Choosing moments to bound the energy of a C₂₄H₁₆ hydrocarbon with five hexagons in the extended Hubbard model

The molecule is C₂₄H₁₆, with the SMILES C=Cc1cc2ccc3cc(-c4ccccc4)cc4ccc(c1)c2c34. Its 24 carbons, numbered in that order, have one π orbital each, and the 28 bonds are 1–2–…–16, 17–18–19–20–21–22, 23–24, 3–22, 5–23, 8–24, 10–17, 11–16, 18–24 and 21–23. The Hamiltonian is H = −Σ tᵢⱼhᵢⱼ + U Σ nᵢ↑nᵢ↓ + V Σ (nᵢ − 1)(nⱼ − 1), where hᵢⱼ = Σσ (c†ᵢσ cⱼσ + h.c.) hops along a bond. The hopping tᵢⱼ is 1.1 on 1–2, 0.9 on 2–3 and 10–11, and 1 on the other bonds, with U = 4 and V = 1.5 on the bonds.

E₀ is the lowest energy of this finite lattice model with 24 π electrons. Which of 10 families of constraints raise a lower bound on it most cheaply?

Bounds are rounded outwards (lower ones down, upper ones up), and in the table of candidates, shares between 1.5% and 2% are rounded down. Unless stated otherwise, gaps and percentages come from the printed numbers.

The Hückel levels are ±2.555, ±2.207, ±1.989, ±1.802, ±1.624, ±1.297, ±1.247, ±1 (twice), ±0.856, ±0.653 and ±0.445, so 24 free electrons close a shell below a gap of 0.890, at a total of −33.35. With the interaction, the best determinant found, which breaks spin symmetry with |n↑ − n↓| up to 0.59, gives E₀ ≤ −17.685, and a matrix-product state of bond dimension 200 gives E₀ ≤ −20.431. Their difference, 2.746, serves as the correlation energy.

A ground state makes the matrix ⟨A†B⟩ positive semidefinite for A, B in any list of operators, and has ⟨A†(Σnᵢ − 24)⟩ = 0, so the least ⟨H⟩ under these conditions is a lower bound. The first list has 1, cᵢσ, nᵢ, nᵢ↑nᵢ↓, cᵢ↑cᵢ↓, the spins Sᵢ and their adjoints. Averaging over spin rotations, particle–hole conjugation and the four permutations of the atoms that preserve H leaves 666 unknown moments, and the bound is −33.349, which up to rounding is no better than dropping the interaction. No state has the optimal moments found. They make atom 2 empty, single and double with probabilities p₀ = 0.000, p₁ = 1.000 and p₂ = 0.000, for which Cauchy–Schwarz limits √(⟨h₁₂⟩² + ⟨h₂₃⟩²) to √(8p₁)(√p₀ + √p₂) = 0.00, yet they have √(1.865² + 0.712²) = 2.00.

At atom 3 the equations of motion are
  [c₃↑, H] = −0.9c₂↑ − c₄↑ − c₂₂↑ + 4n₃↓c₃↑ + φc₃↑,
  [n₃↓c₃↑, H] = 4n₃↓c₃↑ + φn₃↓c₃↑ − 0.9(n₃↓c₂↑ − S⁻₃c₂↓ + c†₂↓c₃↑c₃↓) − (n₃↓c₄↑ − S⁻₃c₄↓ + c†₄↓c₃↑c₃↓) − (n₃↓c₂₂↑ − S⁻₃c₂₂↓ + c†₂₂↓c₃↑c₃↓),
where φ = 1.5(n₂ − 1) + 1.5(n₄ − 1) + 1.5(n₂₂ − 1) is the potential of the other atoms.
They suggest some of these 10 candidates, each taken together with adjoints, spin-rotated images and i ↔ j:
- Hubbard operators: nᵢ↓cᵢ↑ on the 24 atoms
- spin-flip hops: c†ᵢ↑cⱼ↓ on the 28 bonds
- singlet pairs: cᵢ↑cⱼ↓ − cᵢ↓cⱼ↑ on the 28 bonds
- spin-dressed electrons: Sᶻᵢcⱼ↑ + S⁻ᵢcⱼ↓ on the 28 bonds
- pair-dressed holes: c†ⱼ↓cᵢ↑cᵢ↓ on the 28 bonds
- assisted hops: Σσ (nᵢ,−σ − ½)c†ᵢσ cⱼσ on the 28 bonds
- distant spin dressings: Sᶻᵢcₖ↑ + S⁻ᵢcₖ↓ on the 41 pairs i, k two bonds apart
- two-site density matrices: ρ ⪰ 0 on the 28 bonds
- three-site density matrices: ρ ⪰ 0 on the 41 connected triples
- stationarity conditions: ⟨[H, A†B]⟩ = 0, true of any eigenstate, for A and B of the form cᵢ↑ or nᵢ↓cᵢ↑

Each round tries every candidate left. The table gives the share of the remaining gap that it closes, and in brackets the moments that it adds. Of those that close at least 2% and a third of the round's largest share, the best per added moment is kept. A row ends when its family is kept, and too large means over 3500 moments. Nothing tried in round 4 reaches 2%, so we stop there. Figures for sets whose bounds aren't printed use unrounded values.

candidate | round 1 | round 2 | round 3 | round 4
Hubbard operators | 19% (206)
spin-flip hops | 3% (342) | 0% (342) | 3% (294) | <0.1% (294)
singlet pairs | 10% (171) | 0% (171) | 0% (147) | <0.1% (147)
spin-dressed electrons | 0% (612) | 1% (880) | 21% (772)
pair-dressed holes | 11% (578) | 0.2% (862) | 3% (772) | too large
assisted hops | 11% (1886) | 1% (1870) | 12% (1648) | too large
distant spin dressings | 0% (1061) | 1% (1459) | 8% (1417) | too large
two-site density matrices | 9% (16) | 3% (0) | 0% (0) | 0% (0)
three-site density matrices | 55% (802) | 49% (744)
stationarity conditions | 0% (272) | 0% (272) | 1% (240) | 1.5% (240)

round | added | moments | largest block | seconds for the kept set | E₀ ≥ | gap/correlation energy
1 | Hubbard operators | 872 | 32 | 0.3 | −30.847 | 379%
2 | three-site density matrices | 1616 | 32 | 3.0 | −25.772 | 195%
3 | spin-dressed electrons | 2388 | 64 | 6.6 | −24.673 | 154%

The spin-dressed electrons work together with the three-site density matrices: they raise the bound by 0.084 in round 2, but by 1.099 in round 3. Once the Hubbard operators are in, the gain from assisted hops falls from 1.413 to 0.062. Leaving one family out of the final set multiplies its gap by 1.09 (Hubbard operators), 2.4 (three-site density matrices) and 1.26 (spin-dressed electrons).

Here are some uncertified moments of the optima found, beside the symmetry-averaged trial state's. Spin correlations are left out where the energy needn't fix them yet.

moment | round 1 | round 2 | round 3 | trial state
⟨n₁↑n₁↓⟩ | 0.150 | 0.131 | 0.139 | 0.133
⟨n₂↑n₂↓⟩ | 0.176 | 0.171 | 0.169 | 0.147
⟨n₃↑n₃↓⟩ | 0.245 | 0.205 | 0.209 | 0.186
⟨n₄↑n₄↓⟩ | 0.208 | 0.207 | 0.212 | 0.171
⟨n₅↑n₅↓⟩ | 0.266 | 0.229 | 0.234 | 0.196
⟨n₆↑n₆↓⟩ | 0.205 | 0.202 | 0.210 | 0.163
⟨n₇↑n₇↓⟩ | 0.204 | 0.201 | 0.210 | 0.163
⟨h₁₂⟩ | 1.723 | 1.527 | 1.590 | 1.685
⟨h₂₃⟩ | 0.760 | 0.918 | 0.812 | 0.537
⟨h₃₄⟩ | 1.230 | 1.163 | 1.157 | 1.177
⟨h₄₅⟩ | 1.198 | 1.159 | 1.128 | 1.123
⟨h₅₆⟩ | 1.009 | 1.131 | 1.087 | 0.818
⟨h₅,₂₃⟩ | 1.034 | 1.018 | 0.999 | 1.025
⟨h₆₇⟩ | 1.514 | 1.287 | 1.324 | 1.465
⟨S₁·S₂⟩ | – | −0.426 | −0.451 | −0.509
⟨S₂·S₃⟩ | – | −0.138 | −0.102 | −0.058
⟨S₃·S₄⟩ | – | −0.268 | −0.207 | −0.241
⟨S₄·S₅⟩ | – | −0.257 | −0.172 | −0.218
⟨S₅·S₆⟩ | – | −0.238 | −0.154 | −0.119
⟨S₅·S₂₃⟩ | – | −0.234 | −0.115 | −0.169

With the multipliers checked in interval arithmetic, the families kept give −24.673 ≤ E₀ ≤ −20.431. For other values of V, here is the bracket with the first list and Hubbard operators, and the share of it that one more family closes. Families that would need 1800 moments or more in the original model are left out.

V | 0 | 0.5 | 1 | 2 | 4
E₀ ≤ | −15.679 | −16.920 | −18.417 | −23.855 | −69.212
E₀ ≥ | −18.061 | −21.197 | −25.321 | −37.968 | −79.416
spin-flip hops | 0% | 0% | 0% | 0% | 0%
singlet pairs | 0% | 0% | 0% | 0% | 0%
spin-dressed electrons | 49% | 19% | 5% | 0.5% | 4%
pair-dressed holes | 6% | 3% | 1% | 0.1% | 3%
two-site density matrices | 0% | 4% | 4% | 2% | 4%
three-site density matrices | 15% | 40% | 47% | 48% | 76%
stationarity conditions | 0% | 0% | 0% | 0% | 0%